Sturmian bounds for H₁₀⁹⁺ as a piece of the honeycomb lattice

Nuclei 1–10, each of charge 1, are fixed in the xy plane at (0,2), (1,3), (3,3), (4,2), (4,4), (6,0), (6,2), (7,1), (9,1) and (10,2), with x in units of 0.3 and y in units of 0.3√3. An electron in ℝ³, at distances r₁, …, r₁₀ from them, has H = −½Δ − 1/r₁ − … − 1/r₁₀ in atomic units. We enclose its ground energy E.

Bounds are rounded outwards (lower ones down, upper ones up), and the ratios Mv/v up for E's lower bound and down for its upper one. Gaps and percentages of −E come from the printed bounds.

The point group C₂h makes the sites within {1,10}, {2,9}, {3,8}, {4,7} and {5,6} equivalent. The table gives the distances Rᵢⱼ, the potential of the other charges Zⱼ, and ⟨H⟩ (rounded up) in each nucleus's own 1s orbital. Distances, overlaps and matrices are shown rounded, but used unrounded.
site | to 1,10 | to 2,9 | to 3,8 | to 4,7 | to 5,6 | Σ Zⱼ/Rᵢⱼ | 1s energy
1 | 3 | 0.6, 2.75 | 1.04, 2.16 | 1.2, 1.8 | 1.59, 2.08 | 6.29 | −5.41
2 | 0.6, 2.75 | 2.62 | 0.6, 2.08 | 1.04, 1.59 | 1.04, 2.16 | 7.58 | −5.85
3 | 1.04, 2.16 | 0.6, 2.08 | 1.59 | 0.6, 1.04 | 0.6, 1.8 | 9.05 | −6.49
4 | 1.2, 1.8 | 1.04, 1.59 | 0.6, 1.04 | 0.6 | 1.04, 1.2 | 9.07 | −6.78
5 | 1.59, 2.08 | 1.04, 2.16 | 0.6, 1.8 | 1.04, 1.2 | 2.16 | 7.02 | −5.88
Site 4 gives E ≤ −6.78, and merging all 10 units of charge gives E ≥ −50.

In the inner product of −½Δ + k²/2, k/rᵢ = Σₙ Pᵢₙ/n, where Pᵢₙ projects on the n² Sturmians of shell n about site i (hydrogen orbitals, all with exponent k). So H ≥ −k²/2 exactly when K = Σ ZᵢPᵢₙ/n is at most k (Birman–Schwinger). Past shell N, replacing 1/n by 1/(N+1) raises K and gives a lower bound on E, while replacing it by 0 gives an upper bound. As Σₙ Pᵢₙ = 1, either leaves a finite matrix.

For N = 1, K ≤ 5 + ½Σ ZᵢPᵢ₁, and that sum's nonzero eigenvalues are those of Mᵢⱼ = S(Rᵢⱼ)Zⱼ, with the overlap S(R) = (1+kR)e^(−kR). For a positive v, the top one lies between the least and greatest (Mv)ᵢ/vᵢ (Collatz–Wielandt). At k = 5.8, S(0.6) = 0.138, S(1.04) = 0.017, S(1.2) = 0.0076, S(1.59) = 0.0010 and the rest are under 0.0005. Here are M, with its columns summed over equivalent sites, and a v:
M | 1,10 | 2,9 | 3,8 | 4,7 | 5,6 | v | Mv/v
1 | 1.000 | 0.138 | 0.017 | 0.008 | 0.001 | 1 | 1.165
2 | 0.138 | 1.000 | 0.138 | 0.018 | 0.017 | 1 | 1.312
3 | 0.017 | 0.138 | 1.001 | 0.155 | 0.138 | 1 | 1.450
4 | 0.008 | 0.018 | 0.155 | 1.138 | 0.025 | 1 | 1.344
5 | 0.001 | 0.017 | 0.138 | 0.025 | 1.000 | 1 | 1.181
So K ≤ 5 + 1.450/2 ≤ 5.8, and E ≥ −16.82.
For the upper bound, K ≥ Σ ZᵢPᵢ₁. At k = 2.7, S(0.6) = 0.518, S(1.04) = 0.230, S(1.2) = 0.166, S(1.59) = 0.073, S(1.8) = 0.045, S(2.08) = 0.024, S(2.16) = 0.020, S(2.62) = 0.0069, S(2.75) = 0.0050 and S(3) = 0.0028. Here are M, with its columns summed over equivalent sites, and a v:
M | 1,10 | 2,9 | 3,8 | 4,7 | 5,6 | v | Mv/v
1 | 1.003 | 0.524 | 0.250 | 0.211 | 0.097 | 5 | 2.724
2 | 0.524 | 1.007 | 0.543 | 0.303 | 0.250 | 7 | 2.725
3 | 0.250 | 0.543 | 1.073 | 0.749 | 0.564 | 9 | 2.841
4 | 0.211 | 0.303 | 0.749 | 1.518 | 0.396 | 10 | 2.747
5 | 0.097 | 0.250 | 0.564 | 0.396 | 1.020 | 6 | 2.898
So K reaches 2.724 ≥ 2.7, and E ≤ −3.645.

More shells, with k tuned, give these bounds in interval arithmetic. Only functions invariant under C₂h are needed, as the ground state is positive.
N | functions | tail 10/(N+1) | lower | upper | gap/(−E) | time
1 | 5 | 5 | −16.1 | −3.7 | 140% | 20 ms
2 | 20 | 10/3 | −10.7 | −5.7 | 56% | 20 ms
3 | 50 | 5/2 | −9.40 | −7.23 | 24% | 20 ms
4 | 100 | 2 | −9.05 | −8.17 | 9.9% | 30 ms
6 | 280 | 10/7 | −8.92 | −8.78 | 1.6% | 60 ms
8 | 600 | 10/9 | −8.902 | −8.867 | 0.39% | 0.3 s
12 | 1820 | 10/13 | −8.8955 | −8.8878 | 0.087% | 3.2 s
From N = 8 to 12 the gap falls like N^−3.7. The upper bound passes site 4's −6.78 by N = 3. An uncertified Ritz calculation in 466 Gaussians gives −8.8927.

A cut only misprices the weight beyond it. Here, uncertified, are the N = 12 trial state's weights ⟨Pᵢₙ⟩ in percent, the Gaussians' ⟨1/rᵢ⟩ = −∂E/∂Zᵢ, and the same derivative of the N = 2 lower bound.
site | n=1 | 2 | 3 | 4 | 5 | 6 | n>6 | ⟨1/rᵢ⟩ | at N=2
1 | 1.7 | 8.5 | 21.3 | 28.2 | 21.1 | 10.5 | 8.7 | 0.708 | 1.28
2 | 5.7 | 16.6 | 25.2 | 22.9 | 15.3 | 8.1 | 6.2 | 0.870 | 1.50
3 | 22.2 | 30.0 | 23.5 | 14.5 | 6.3 | 1.9 | 1.6 | 1.32 | 1.91
4 | 36.3 | 38.6 | 18.6 | 4.6 | 1.2 | 0.2 | 0.5 | 1.65 | 1.97
5 | 6.5 | 21.6 | 31.7 | 22.8 | 10.8 | 3.8 | 2.8 | 0.956 | 1.44
So ⟨−½Δ⟩ ≈ −8.893 + 2×0.708 + 2×0.870 + 2×1.32 + 2×1.65 + 2×0.956 ≈ 2.1. Cutting only some sites from 8 shells to 2 drops the lower bound from −8.902 to −9.397 for {1,10} (5.6% of −E), −9.270 for {2,9} (4.1%), −9.161 for {5,6} (2.9%), −9.061 for {3,8} (1.8%) and −8.946 for {4,7} (0.50%).

Taking one nucleus away, with the others fixed, releases its repulsion less the rise in E:
removed | N | new E | repulsion lost | net energy released
1 | 8 | [−8.246, −8.218] | [6.2881, 6.2882] | [5.610, 5.647]
2 | 8 | [−8.153, −8.123] | [7.5772, 7.5773] | [6.804, 6.843]
3 | 8 | [−7.864, −7.827] | [9.0533, 9.0534] | [7.984, 8.030]
4 | 8 | [−7.499, −7.458] | [9.0722, 9.0723] | [7.634, 7.684]
5 | 8 | [−8.054, −8.020] | [7.0156, 7.0157] | [6.140, 6.182]
Losing nucleus 3 provably releases most among these.